Weighted clusters for a compass-type model on the J₁–J₂–J₃ square lattice, K = (1, 0.5, 0.6)

Spins 1/2 with Pauli matrices σ = (X, Y, Z) sit on the infinite J₁–J₂–J₃ square lattice. Its 2D cell has two sites (A1, A2), and A2(1,0) is A2 shifted by (1,0) cells. Each cell's twelve bonds form three symmetry classes:
class 1, K₁ = 1: x-bonds A1–A2, A1–A2(1,0), A1–A2(0,1), A1–A2(1,1) (first neighbours, making a connected net)
class 2, K₂ = 0.5: x-bonds A1–A1(1,0), A1–A1(0,1), A2–A2(1,0), A2–A2(0,1) (second neighbours, making separate nets)
class 3, K₃ = 0.6: y-bonds A1–A1(1,−1), A2–A2(1,1); z-bonds A1–A1(1,1), A2–A2(1,−1) (third neighbours, making separate nets)
H = Σ K σᵞᵢσᵞⱼ counts each bond once. Here γ is the bond's own axis. Bound the ground-state energy per site, e.

Bounds are rounded outwards (lower ones down, upper ones up). Gaps and percentages come from the printed numbers.

Let k₁, k₂, k₃ be the means of ⟨σᵞσᵞ⟩ over each class. Then e = 2k₁ + k₂ + 1.2 k₃. A symmetry that permutes the bonds' axes permutes X, Y and Z with them, by a rotation that includes time reversal if the permutation is odd. A site's half of its bonds splits by axis into anticommuting sums, with norms (3, 0.6, 0.6) at A1. Their squares add, so e ≥ −√(3² + 0.6² + 0.6²) ≥ −3.1177.

Any state bounds e from above. These repeat a unit along the given cell vectors, perhaps with commuting or disjoint gates on top, so that interval arithmetic can evaluate them on the infinite lattice.
optimized unit | repeated by | e ≤
two unentangled spins | (1,0) (0,1) | −1 + 10⁻⁶
two spins with 12 commuting gates exp(−iθSᶻSᶻ), one a bond, in local axes | (1,0) (0,1) | −1.0870
one 16-site cluster | (2,−2) (1,3) | −1.0457
one 16-site cluster joined by four 4-site gates | (3,−2) (1,2) | −1.0560

For Anderson's cluster bound, spread one cell's total couplings, 4 for k₁, 2 for k₂ and 2.4 for k₃, over the matching terms in a cluster, to make an operator W. Averaged over its symmetry copies, ⟨W⟩ = 2e in the ground state, so e ≥ λ/2 for its lowest eigenvalue λ. The weights can be tuned, and other terms added with weights that cancel over equivalent places, since neither changes that average. These are five of 38 clusters tried with tuned weights, each the best trade-off of bound and simplicity in its size range, except III, picked as a weaker contrast:
I, a triangle with three of its 18 neighbours: A1, A2, A1(0,−1), A2(1,0), A2(0,1), A2(0,−1)
II, a class-2 bond with six of its 16 neighbours: A1, A1(1,0), A2(1,0), A2(1,1), A1(0,1), A1(0,−1), A1(1,1), A1(1,−1)
III, a tetrahedron with four of its 21 neighbours: A1, A1(1,0), A1(0,−1), A1(1,−1), A2, A2(2,0), A2(1,1), A2(1,−1)
IV, a triangle with eight of its 18 neighbours: A1, A2, A1(0,−1), A2(1,0), A2(−1,0), A1(−1,0), A1(−1,−1), A2(0,1), A2(0,−1), A1(1,0), A1(1,−1)
V, a tetrahedron with nine of its 20 neighbours: A1, A2, A1(−1,0), A1(0,−1), A1(−1,−1), A2(1,0), A2(0,1), A2(−1,0), A2(0,−1), A1(1,0), A1(0,1), A1(1,−1), A1(−1,1)

The table has certified lower bounds on e, with the number of free weights in brackets. The gap is from a row's best bound to the best trial state's energy, relative to that energy's magnitude, 1.0870.
cluster | sites | bonds by class | equal weights | tuned weights | added pair terms | added four-site terms | gap | seconds
I | 6 | 6+4+2 | −1.6593 | −1.3980 (4) | −1.3980 (13) | −1.3980 (32) | 29% | 0.3
II | 8 | 8+8+4 | −1.5439 | −1.3885 (4) | −1.3885 (12) | −1.3872 (54) | 28% | 1
III | 8 | 8+4+6 | −1.7026 | −1.6998 (1) | −1.5915 (5) | −1.5858 (10) | 46% | 0.9
IV | 11 | 14+11+8 | −1.4220 | −1.3449 (16) | −1.3350 (68) | not run | 23% | 26
V | 13 | 16+14+11 | −1.4506 | −1.3295 (21) | not run | not run | 22% | 38
On V, tuned weights close 33% of the gap from −1.4506. The 6 sites of I beat the 8 of III by 0.1878.

Number the sites of II from 1 to 8. Each row's terms share its weight evenly.
for | terms | equal weight | mean in a ground state of that W | tuned weight
k₁ | 1–3, 1–4, 2–3, 2–4 | 2 | 0.000 | 3.766
k₁ | 3–6, 3–8, 4–5, 4–7 | 2 | −0.598 | 0.234
k₂ | 1–2 | 0.25 | −0.219 | 1.066
k₂ | 1–5, 1–6, 2–7, 2–8 | 1 | −0.207 | 0.326
k₂ | 3–4 | 0.25 | −1.000 | 0.607
k₂ | 5–7, 6–8 | 0.5 | 0.250 | 0.001
k₃ | 1–7, 1–8, 2–5, 2–6 | 2.4 | −0.627 | 2.4
Equal weights let k₂ be −1.000 on 3–4 but 0.250 on the equivalent 5–7. Tuning gives these two terms the weights 0.61 and 0.00050, and both means become −0.093 in a mixture of the tuned W's lowest states. With these rounded weights, interval Cholesky factorization proves W ≥ −2.7781, so e ≥ −1.3891. The table's −1.3885 comes from a separate certificate, with the weights tuned to seven decimals.

The best lower bound is the table's entry for V with tuned weights, whose certificate isn't printed. So −1.3295 ≤ e ≤ −1.0870, which is 0.0870 to 0.3295 below the unentangled state's −1.
uncertified mean | optimum of cluster V | best trial state | difference × coefficient in e
k₁ | −0.2646 | −0.9186 | −1.3080
k₂ | −0.1976 | 0.9186 | 1.1162
k₃ | −0.5021 | −0.1404 | 0.4340
The last column adds up to 0.2422, which differs from cluster V's gap of 0.2425 owing to rounding.

Retuning cluster IV, without added terms, at other values of K₂ gives these bounds, beside its uncertified means:
K₂ | e ≥ | k₁ | k₂ | k₃
−0.1 | −2.2827 | −0.96 | 0.96 | −0.14
0.1 | −1.9023 | −0.94 | 0.94 | −0.17
0.3 | −1.5389 | −0.88 | 0.86 | −0.25
0.7 | −1.5716 | −0.02 | −0.81 | −0.32
0.9 | −1.9213 | −0.005 | −0.91 | −0.22
1.3 | −2.6783 | −0.001 | −0.97 | −0.14
Used as a trial state at another K₂, the original ground state has energy e + (2k₂)(K₂ − 0.5), which can't be below that row's bound. Since e ≤ −1.0870, K₂ = 1.3 gives k₂ ≥ (−2.6783 + 1.0870)/1.6 ≥ −0.995 and K₂ = −0.1 gives k₂ ≤ (−2.2827 + 1.0870)/(−1.2) ≤ 0.997.